Choosing moments to bound the energy of 1,3,5-triazine in the Pariser–Parr–Pople model

The molecule is C₃H₃N₃, with the SMILES c1ncncn1. Its six heavy atoms, numbered in that order, have one π orbital each, and the six bonds are 1–2–3–4–5–6 and 1–6. The Hamiltonian is H = −t Σ hᵢⱼ + Σ εᵢnᵢ + U Σ nᵢ↑nᵢ↓ + Σ Vᵢⱼ(nᵢ − 1)(nⱼ − 1), where hᵢⱼ = Σσ (c†ᵢσ cⱼσ + h.c.) hops along a bond. Here t = 2.4 eV and U = 11.26 eV. The site energy εᵢ is −2 eV on nitrogens 2, 4 and 6, and 0 elsewhere. The geometry is idealized as flat, with bonds of 1.4 Å and regular rings. The last sum has each pair of atoms once. At r Å apart, Vᵢⱼ is Ohno's form U/√(1 + (Ur/14.4)²) rounded to 0.01 eV, which at the shortest distances gives 7.59 eV at 1.40 Å, 5.25 eV at 2.425 Å and 4.68 eV at 2.80 Å.

E₀ is the lowest energy of this finite lattice model with six π electrons. Which of nine families of constraints raise a lower bound on it most cheaply?

Bounds are rounded outwards (lower ones down, upper ones up), and in the table of candidates, shares between 1.5% and 2% are rounded down. Unless stated otherwise, gaps and percentages come from the printed numbers.

The Hückel levels are −5.903, −3.600 (twice), 1.600 (twice) and 3.903 eV, so six free electrons close a shell below a gap of 5.200 eV, at a total of −26.21 eV. With the interaction, the best determinant found gives E₀ ≤ −20.295 eV, and a Lanczos vector of spin 0 over 400 determinants gives E₀ ≤ −20.871 eV. Their difference, 0.576 eV, serves as the correlation energy.

A ground state makes the matrix ⟨A†B⟩ positive semidefinite for A, B in any list of operators, and has ⟨A†(Σnᵢ − 6)⟩ = 0, so the least ⟨H⟩ under these conditions is a lower bound. The first list has 1, cᵢσ, nᵢ, nᵢ↑nᵢ↓, cᵢ↑cᵢ↓, the spins Sᵢ and their adjoints. Averaging over spin rotations and the six permutations of the atoms that preserve H leaves 30 unknown moments, and the bound is −25.203 eV. No state has the optimal moments found. They make atom 1 empty, single and double with probabilities p₀ = 0.017, p₁ = 0.983 and p₂ = 0.000, for which Cauchy–Schwarz limits √(⟨h₁₂⟩² + ⟨h₁₆⟩²) to √(8p₁)(√p₀ + √p₂) = 0.37, yet they have √(1.333² + 1.333²) = 1.89.

At atom 1 the equations of motion are
  [c₁↑, H] = −2.4c₂↑ − 2.4c₆↑ + 11.26n₁↓c₁↑ + φc₁↑,
  [n₁↓c₁↑, H] = 11.26n₁↓c₁↑ + φn₁↓c₁↑ − 2.4(n₁↓c₂↑ − S⁻₁c₂↓ + c†₂↓c₁↑c₁↓) − 2.4(n₁↓c₆↑ − S⁻₁c₆↓ + c†₆↓c₁↑c₁↓),
where φ = 7.59(n₂ − 1) + 7.59(n₆ − 1) + 5.25(n₃ − 1) + 5.25(n₅ − 1) + … is the potential of the other atoms.
They suggest some of these nine candidates, each taken together with adjoints, spin-rotated images and i ↔ j:
- Hubbard operators: nᵢ↓cᵢ↑ on the 6 atoms
- bond hops: c†ᵢσ cⱼσ′ on the 6 bonds
- spin-dressed electrons: Sᶻᵢcⱼ↑ + S⁻ᵢcⱼ↓ on the 6 bonds
- charge-dressed electrons: nᵢcⱼ↑ on the 6 bonds
- pair-dressed holes: c†ⱼ↓cᵢ↑cᵢ↓ on the 6 bonds
- spin-3/2 operators: S⁺ᵢcⱼ↓ on the 6 bonds
- distant spin dressings: Sᶻᵢcₖ↑ + S⁻ᵢcₖ↓ on the 6 pairs i, k two bonds apart
- three-site operators: the spin-½ parts of c†cc, one factor per atom, on the 6 connected triples
- stationarity conditions: ⟨[H, A†B]⟩ = 0, true of any eigenstate, for A and B of the form cᵢ↑ or nᵢ↓cᵢ↑

Each round tries every candidate left. The table gives the share of the remaining gap that it closes, and in brackets the moments that it adds. Of those that close at least 2% and a third of the round's largest share, the best per added moment is kept. A row ends when its family is kept. We stop after six rounds. Figures for sets whose bounds aren't printed use unrounded values.

candidate | round 1 | round 2 | round 3 | round 4 | round 5 | round 6
Hubbard operators | 44% (10)
bond hops | 85% (28) | 75% (26)
spin-dressed electrons | 0% (24) | 1.6% (29) | 8% (25) | 30% (37)
charge-dressed electrons | 31% (24) | 73% (29) | 41% (25)
pair-dressed holes | 22% (23) | 0.4% (29) | 15% (25) | 19% (39) | 25% (51)
spin-3/2 operators | 0% (19) | 0% (17) | 0% (13) | 0% (11) | 0% (7) | 1.6% (7)
distant spin dressings | 0% (24) | 0.5% (26) | 2% (22) | 10% (40) | 12% (46) | 15% (54)
three-site operators | 0% (95) | 1% (117) | 60% (97) | 64% (140) | 65% (159) | 76% (176)
stationarity conditions | 0% (10) | 0% (10) | 0% (9) | 1% (8) | 0.1% (8) | 0% (8)

round | added | moments | largest block | seconds for the kept set | E₀ ≥ | gap/correlation energy
1 | Hubbard operators | 40 | 8 | 0.02 | −23.316 | 424%
2 | bond hops | 66 | 14 | 0.03 | −21.485 | 107%
3 | charge-dressed electrons | 91 | 14 | 0.04 | −21.236 | 63%
4 | spin-dressed electrons | 128 | 20 | 0.06 | −21.128 | 45%
5 | pair-dressed holes | 179 | 26 | 0.08 | −21.065 | 34%
6 | three-site operators | 355 | 44 | 0.3 | −20.918 | 8.2%

The three-site operators work together with the bond hops: they raise the bound by 0.024 eV in round 2, but by 0.370 eV in round 3. Once the bond hops are in, the gain from charge-dressed electrons falls from 1.796 eV to 0.249 eV. Leaving one family out of the final set multiplies its gap by 2.3 (Hubbard operators), 1.09 (bond hops), 2.4 (charge-dressed electrons), 1.63 (spin-dressed electrons), 1.99 (pair-dressed holes) and 4.1 (three-site operators).

Here are some uncertified moments of the optima found, beside the symmetry-averaged trial state's. Some spin correlations are left out.

moment | round 1 | round 2 | round 6 | trial state
⟨n₁⟩ | 0.758 | 0.723 | 0.716 | 0.713
⟨n₂⟩ | 1.242 | 1.277 | 1.284 | 1.287
⟨n₁↑n₁↓⟩ | 0.110 | 0.079 | 0.090 | 0.092
⟨n₂↑n₂↓⟩ | 0.352 | 0.356 | 0.374 | 0.379
⟨h₁₂⟩ | 1.284 | 1.252 | 1.241 | 1.246
⟨S₁·S₂⟩ | – | – | −0.201 | −0.196

The mean occupations per one-electron orbital, each rounded on its own, are:

level | round 1 | round 2 | round 6 | trial state
−5.903 | 1.995 | 1.986 | 1.986 | 1.988
−3.600 | 1.980 | 1.964 | 1.952 | 1.959
1.600 | 0.020 | 0.036 | 0.048 | 0.041
3.903 | 0.005 | 0.014 | 0.014 | 0.012

With the multipliers checked in interval arithmetic, the families kept give −20.918 ≤ E₀ ≤ −20.871 eV.